Density-matrix bounds for ClNCO as O–C–N bends, (8e, 6o)

The model geometry is planar Cs, with these bond lengths in Å: C–O 1.15; C–N 1.20; N–Cl 1.67. Angles: O–C–N 167°, Cl–N–C 141°. Dihedral: O–C–N–Cl 180°. From there the angle O–C–N is set to θ = 90°, 105°, 120°, 135°, 150°, 165° and 180°, the two arms turning rigidly in the molecular plane. At each point H is the Coulomb Hamiltonian of 8 electrons in the 6 natural orbitals of a ¹A′ CASSCF/cc-pVDZ solution, with 15 inner orbitals (13 a′, 2 a″) kept full. This finite model is defined by its integrals in double precision, and its lower bounds say nothing about the continuum.

Orbitals at 165° (Cs labels; main atomic weights):
1 (a″): π(C–O, C–N); C 2p 42%, O 2p 30%
2 (a′): in-plane π(C–O, C–N); N 2p 39%, C 2p 36%
3 (a″): nonbonding π; O 2p 50%, N 2p 48%
4 (a′): mixed; O 2p 60%, N 2p 30%
5 (a′): in-plane π*(C–O, C–N); C 2p 54%, O 2p 22%
6 (a″): π*(C–O, C–N); C 2p 56%, N 2p 23%

E(θ) is H's lowest singlet eigenvalue, in millihartree (mEh) from −626.623 hartree. The correlation energy will mean its depth below the restricted Hartree–Fock solution of H that is reached from Φ, the closed-shell determinant of these orbitals with most weight in that state. How do the lower bounds hold up along this path, and do MP2 or coupled cluster fall below them?

Energy bounds are rounded outwards (lower ones down, upper ones up), and MP2, CCSD and CCSD(T) energies towards E. The bounds' gaps, and the percentages that follow, come from the printed numbers.

⟨H⟩ is linear in the one- and two-electron density matrices (the moments), so its minimum under conditions that every state obeys is a lower bound, here certified in interval arithmetic. The minimizing moments are called the optimum. With annihilators a, occupations n = a†a and their total N, ⟨B†B⟩ ≥ 0 for any linear combination B of monomials aa (D), a†a† (Q) or a†a (G). For aaa (T1) or a†aa (T2), the three-electron terms cancel in ⟨B†B + BB†⟩ ≥ 0. The moments are spin-invariant, and obey the sum rules ⟨X(N − 8)⟩ = ⟨XS_z⟩ = 0 for X = 1 or a†a.

Full CI gives the trial state Ψ (¹A′), which is numerically exact, so the gaps below are the lower bounds' own slack.
θ | natural occupations | weight of Φ | correlation energy | E ≤
90° | 1.98 1.97 1.95 1.69 0.34 0.06 | 0.80 | 119 | 200.067
105° | 1.98 1.95 1.94 1.88 0.17 0.09 | 0.88 | 116 | 84.970
120° | 1.98 1.96 1.95 1.92 0.12 0.08 | 0.91 | 105 | 0.578
135° | 1.98 1.97 1.95 1.94 0.09 0.07 | 0.92 | 96.0 | −48.491
150° | 1.98 1.97 1.96 1.95 0.08 0.06 | 0.93 | 88.8 | −75.218
165° | 1.98 1.98 1.96 1.96 0.07 0.06 | 0.94 | 83.6 | −86.056
180° | 1.98 1.98 1.96 1.96 0.06 0.06 | 0.94 | 81.3 | −84.519

Lower bounds, with each gap as a share of the correlation energy:
θ | DQ | DQG | DQG+T1 | DQG+T1+T2
90° | −19 (184%) | 186.89 (11%) | 189.48 (8.9%) | 199.156 (0.77%)
105° | −99.9 (159%) | 76.86 (7.0%) | 77.98 (6.0%) | 84.432 (0.46%)
120° | −180.4 (172%) | −5.74 (6.0%) | −4.83 (5.2%) | 0.219 (0.34%)
135° | −221.6 (180%) | −53.63 (5.4%) | −52.90 (4.6%) | −48.758 (0.28%)
150° | −240.8 (186%) | −79.52 (4.8%) | −78.92 (4.2%) | −75.423 (0.23%)
165° | −246.9 (192%) | −89.79 (4.5%) | −89.27 (3.8%) | −86.220 (0.20%)
180° | −244.1 (196%) | −87.95 (4.2%) | −87.46 (3.6%) | −84.673 (0.19%)
mean seconds | 0.06 | 0.1 | 0.2 | 0.9

Next is the DQG optimum, uncertified. An eigenvalue is the least value of a condition's mean square over B with coefficients of norm 1 (– if above −10⁻⁵).
θ | DQG gap | largest difference from Ψ's occupations | T1 eigenvalue | T2 eigenvalue | gap closed by T1
90° | 13.177 | 0.081 | −0.016 | −0.027 | 20%
105° | 8.11 | 0.026 | −0.0087 | −0.015 | 14%
120° | 6.318 | 0.016 | −0.0069 | −0.011 | 14%
135° | 5.139 | 0.011 | −0.0052 | −0.0077 | 14%
150° | 4.302 | 0.0078 | −0.0038 | −0.0053 | 14%
165° | 3.734 | 0.0061 | −0.0029 | −0.0037 | 14%
180° | 3.431 | 0.0059 | −0.0025 | −0.0034 | 14%

At 90°, where the DQG gap is largest in mEh, Ψ has the leading weights |222200⟩ 0.804, |222020⟩ 0.132, |221111⟩ 0.015 (digits are occupations of that point's natural orbitals, in order). The DQG optimum violates T1, for example on orbitals 1 [π(C–O, C–N)], 3 [nonbonding π], 4 [in-plane π*(C–O, C–N, N–Cl)] and 6 [π*(C–O, C–N)]. Take B₁ = a₆↑a₄↓a₄↑, B₂ = a₆↑a₁↓a₁↑ and B₃ = a₆↑a₃↓a₃↑ (braces are anticommutators).
rounded mean of | Ψ | DQG
{B₁†, B₁} = n₄↑n₄↓n₆↑ + (1−n₄↑)(1−n₄↓)(1−n₆↑) = 1 − n₄↑ − n₄↓ − n₆↑ + n₄↑n₄↓ + n₄↑n₆↑ + n₄↓n₆↑ | 0.1492 | 0.1721
{B₂†, B₂} = n₁↑n₁↓n₆↑ + (1−n₁↑)(1−n₁↓)(1−n₆↑) | 0.0215 | 0.0277
{B₃†, B₃} = n₃↑n₃↓n₆↑ + (1−n₃↑)(1−n₃↓)(1−n₆↑) | 0.0187 | 0.0070
{B₁†, B₂} = [n₆↑ + (1−n₆↑)]a†₄↑a†₄↓a₁↓a₁↑ = a†₄↑a†₄↓a₁↓a₁↑ | −0.0004 | −0.0058
{B₁†, B₃} = [n₆↑ + (1−n₆↑)]a†₄↑a†₄↓a₃↓a₃↑ = a†₄↑a†₄↓a₃↓a₃↑ | 0.0293 | 0.0348
{B₂†, B₃} = [n₆↑ + (1−n₆↑)]a†₁↑a†₁↓a₃↓a₃↑ = a†₁↑a†₁↓a₃↓a₃↑ | 0.0034 | 0.0078
For B = B₁ + B₂ − 4B₃, the last column gives ⟨B†B + BB†⟩ = 0.1721 + 0.0277 + 16×0.0070 − 2×0.0058 − 8×0.0348 − 8×0.0078 = −0.0406, against 0.2075 in Ψ. Alone, this 3×3 block gives E ≥ 186.93, closing 0.3% of the gap.

That optimum also violates T2, for example on orbitals 3 [nonbonding π], 5 [mixed] and 6 [π*(C–O, C–N)]. Take B₁ = a†₃↓a₆↑a₅↑ and B₂ = a†₅↓a₆↑a₃↑.
rounded mean of | Ψ | DQG
{B₁†, B₁} = (1−n₃↓)n₅↑n₆↑ + n₃↓(1−n₅↑)(1−n₆↑) = n₃↓ − n₃↓n₅↑ − n₃↓n₆↑ + n₅↑n₆↑ | 0.808 | 0.780
{B₂†, B₂} = n₃↑(1−n₅↓)n₆↑ + (1−n₃↑)n₅↓(1−n₆↑) | 0.013 | 0.003
{B₁†, B₂} = −[n₆↑ + (1−n₆↑)]a†₅↑a†₅↓a₃↓a₃↑ = −a†₅↑a†₅↓a₃↓a₃↑ | 0.071 | 0.070
In the last column the cross term's size exceeds the Cauchy–Schwarz limit √(0.780×0.003) = 0.048. For B = B₁ − 8B₂, ⟨B†B + BB†⟩ = 0.780 + 64×0.003 − 16×0.070 = −0.148, against 0.504 in Ψ. Alone, this 2×2 block gives E ≥ 186.93, closing 0.3% of the gap.

At 165°, Ψ has the leading weights |222200⟩ 0.940, |221111⟩ 0.020, |222020⟩ 0.0098. The DQG optimum violates T2, for example on orbitals 1 [π(C–O, C–N)], 2 [in-plane π(C–O, C–N)], 5 [in-plane π*(C–O, C–N)] and 6 [π*(C–O, C–N)]. Take B₁ = a†₂↓a₅↑a₁↓ and B₂ = a†₂↓a₆↓a₂↑.
rounded mean of | Ψ | DQG
{B₁†, B₁} = n₁↓(1−n₂↓)n₅↑ + (1−n₁↓)n₂↓(1−n₅↑) = n₂↓ − n₁↓n₂↓ + n₁↓n₅↑ − n₂↓n₅↑ | 0.0108 | 0.0124
{B₂†, B₂} = n₂↑(1−n₂↓)n₆↓ + (1−n₂↑)n₂↓(1−n₆↓) | 0.0039 | 0.0016
{B₁†, B₂} = [(1−n₂↓) + n₂↓]a†₁↓a†₅↑a₆↓a₂↑ = a†₁↓a†₅↑a₆↓a₂↑ | −0.0052 | −0.0055
In the last column the cross term's size exceeds the Cauchy–Schwarz limit √(0.0124×0.0016) = 0.0045. For B = B₁ + 2B₂, ⟨B†B + BB†⟩ = 0.0124 + 4×0.0016 − 4×0.0055 = −0.0032, against 0.0056 in Ψ. Alone, this 2×2 block gives E ≥ −89.75, closing 1.1% of the gap.

At 180°, Ψ has the leading weights |222200⟩ 0.942, |221111⟩ 0.019, |222020⟩ 0.010. The DQG optimum violates T2, for example on orbitals 2 [π(C–O, C–N)], 3 [nonbonding π], 4 [mixed], 5 [in-plane π*(C–O, C–N)] and 6 [π*(C–O, C–N)]. Take B₁ = a†₄↓a₅↑a₃↑, B₂ = a†₅↓a₆↑a₅↑ and B₃ = a†₂↓a₆↑a₂↑, with {B₁†, B₃} = 0.
rounded mean of | Ψ | DQG
{B₁†, B₁} = n₃↑(1−n₄↓)n₅↑ + (1−n₃↑)n₄↓(1−n₅↑) = n₄↓ − n₃↑n₄↓ + n₃↑n₅↑ − n₄↓n₅↑ | 0.0205 | 0.0252
{B₂†, B₂} = n₅↑(1−n₅↓)n₆↑ + (1−n₅↑)n₅↓(1−n₆↑) | 0.0118 | 0.0078
{B₃†, B₃} = n₂↑(1−n₂↓)n₆↑ + (1−n₂↑)n₂↓(1−n₆↑) | 0.0009 | 0.0005
{B₁†, B₂} = −[n₅↑ + (1−n₅↑)]a†₃↑a†₅↓a₆↑a₄↓ = −a†₃↑a†₅↓a₆↑a₄↓ | 0.0126 | 0.0133
{B₂†, B₃} = [n₆↑ + (1−n₆↑)]a†₂↓a†₅↑a₅↓a₂↑ = a†₂↓a†₅↑a₅↓a₂↑ | 0.0008 | 0.0018
For B = B₁ − 2B₂ + 2B₃, the last column gives ⟨B†B + BB†⟩ = 0.0252 + 4×0.0078 + 4×0.0005 − 4×0.0133 − 8×0.0018 = −0.0092, against 0.0145 in Ψ. Alone, this 3×3 block, the better of two tried, gives E ≥ −87.90, closing 1.5% of the gap.

MP2, CCSD (iterated from the CISD amplitudes) and CCSD(T) are floating-point values for the same H, on the restricted Hartree–Fock solution that Φ relaxes to.
θ | HOMO–LUMO gap (hartree) | MP2 | CCSD | CCSD(T)
90° | 0.35 | 241.6 | 211.3 | 203.9
105° | 0.47 | 112.2 | 99.1 | 88.3
120° | 0.55 | 20.1 | 12.2 | 2.7
135° | 0.62 | −32.1 | −38.8 | −46.93
150° | 0.68 | −60.8 | −67.0 | −73.99
165° | 0.73 | −72.9 | −78.8 | −85.02
180° | 0.74 | −71.7 | −77.7 | −83.55
All the values shown lie above the upper bounds, and so above E.

One point's lower bound and another's upper bound enclose E(180°) − E(165°), which the trial energies put at 1.537.
conditions | at least | at most | width over that
DQG | −87.95 − (−86.056) = −1.894 | −84.519 − (−89.79) = 5.271 | 466%
DQG+T1 | −87.46 − (−86.056) = −1.404 | −84.519 − (−89.27) = 4.751 | 400%
DQG+T1+T2 | −84.673 − (−86.056) = 1.383 | −84.519 − (−86.220) = 1.701 | 21%
DQG+T1+T2 proves that 165° is the lowest of these points in this orbital space, whereas DQG+T1 cannot rule out 180°.